Where the heavier nuclei go in HeH₅⁶⁺ as a piece of the body-centred cubic lattice

Sites 1–6 are fixed at (0,1,2), (1,0,1), (2,1,0), (3,0,1), (4,1,0) and (5,2,1), in units of 1.1/√3. Arrangement I has He on 1; II has He on 2; III has He on 3. The other sites hold protons. An electron in ℝ³ has H = −½Δ − Σ Zᵢ/rᵢ in atomic units, Zᵢ being the 6 charges and rᵢ its distances to them. How do I, II and III rank by the ground energy E, and by E + U with the nuclear repulsion U?

Bounds are rounded outwards (lower ones down, upper ones up). Differences and the percentage come from the printed bounds.

First, each one's point group, its repulsion, and the upper bound from an atomic orbital exp(−Zᵢrᵢ) on the best site:
I (C₁): U = 6/1.1 + 2/√(4.84/3) + 3/√(9.68/3) + 4/√(13.31/3) + 3/√(24.2/3) + 2/3.3 is in [12.260601, 12.260602]. Site 1 feels the potential 1/1.1 + 1/1.80 + 1/2.11 + 1/2.84 + 1/3.3 ≈ 2.59, and gives E ≤ −4.55.
II (C₁): U = 7/1.1 + 3/√(4.84/3) + 2/√(9.68/3) + 4/√(13.31/3) + 3/√(24.2/3) + 1/3.3 is in [13.097255, 13.097256]. Site 2 feels the potential 2/1.1 + 1/1.27 + 1/2.11 + 1/2.84 ≈ 3.43, and gives E ≤ −5.34.
III (C₁): U = 7/1.1 + 3/√(4.84/3) + 3/√(9.68/3) + 4/√(13.31/3) + 2/√(24.2/3) + 1/3.3 is in [13.301868, 13.301869]. Site 3 feels the potential 2/1.1 + 1/1.27 + 1/1.80 + 1/2.11 ≈ 3.64, and gives E ≤ −5.54.

By Lieb's monotonicity theorem, E can't fall if none of the 15 distances shrinks. No matching of equal nuclei does that for any two of I, II and III.

Write E = −k²/2. Relative to −½Δ + k²/2, each k/rᵢ has the eigenvalue 1/n on the nth shell of Sturmians (hydrogen orbitals with exponent k) about its site. Raising these to 1/(N+1) past shell N can only strengthen the attraction, and dropping them only weaken it, so finite matrices enclose E (Birman–Schwinger). The table has these enclosures, and how many of the 3 pairs they order.
N | I | II | III | by E | by E+U | time
2 | [−6.84, −3.47] | [−6.99, −3.93] | [−7.01, −4.06] | 0 | 0 | 70 ms
4 | [−5.28, −4.65] | [−5.82, −5.16] | [−5.94, −5.38] | 1 | 0 | 0.1 s
6 | [−5.09, −4.93] | [−5.66, −5.47] | [−5.84, −5.70] | 3 | 2 | 0.5 s
8 | [−5.055, −4.992] | [−5.626, −5.551] | [−5.808, −5.753] | 3 | 2 | 2.6 s

N = 8 leaves open II/III in E + U. The ground state is invariant under its point group, and the same shells give a floor ρ under the second invariant level. So an invariant Gaussian trial function with variance σ² has Temple's E ≥ ⟨H⟩ − σ²/(ρ − ⟨H⟩).
II: 678 functions (28 s) give E ≤ ⟨H⟩ ≤ −5.599166 and σ² ≤ 0.000137; with ρ = −4.39, E(II) ≥ −5.599166 − 0.000137/1.209166 ≥ −5.59928.
III: 678 functions (30 s) give E ≤ ⟨H⟩ ≤ −5.7870149 and σ² ≤ 0.000151; with ρ = −4.15, E(III) ≥ −5.7870149 − 0.000151/1.6370149 ≥ −5.787108.

With the best bounds above, the differences in E are II − III in [0.18773, 0.18795] and I − II in [0.544, 0.608]. So III < II < I. The widest enclosure is 8.6% of the least difference between III and I, 0.7320149. The differences in E + U are II − I in [0.229, 0.293] and III − II in [0.01667, 0.01688]. So I < II < III.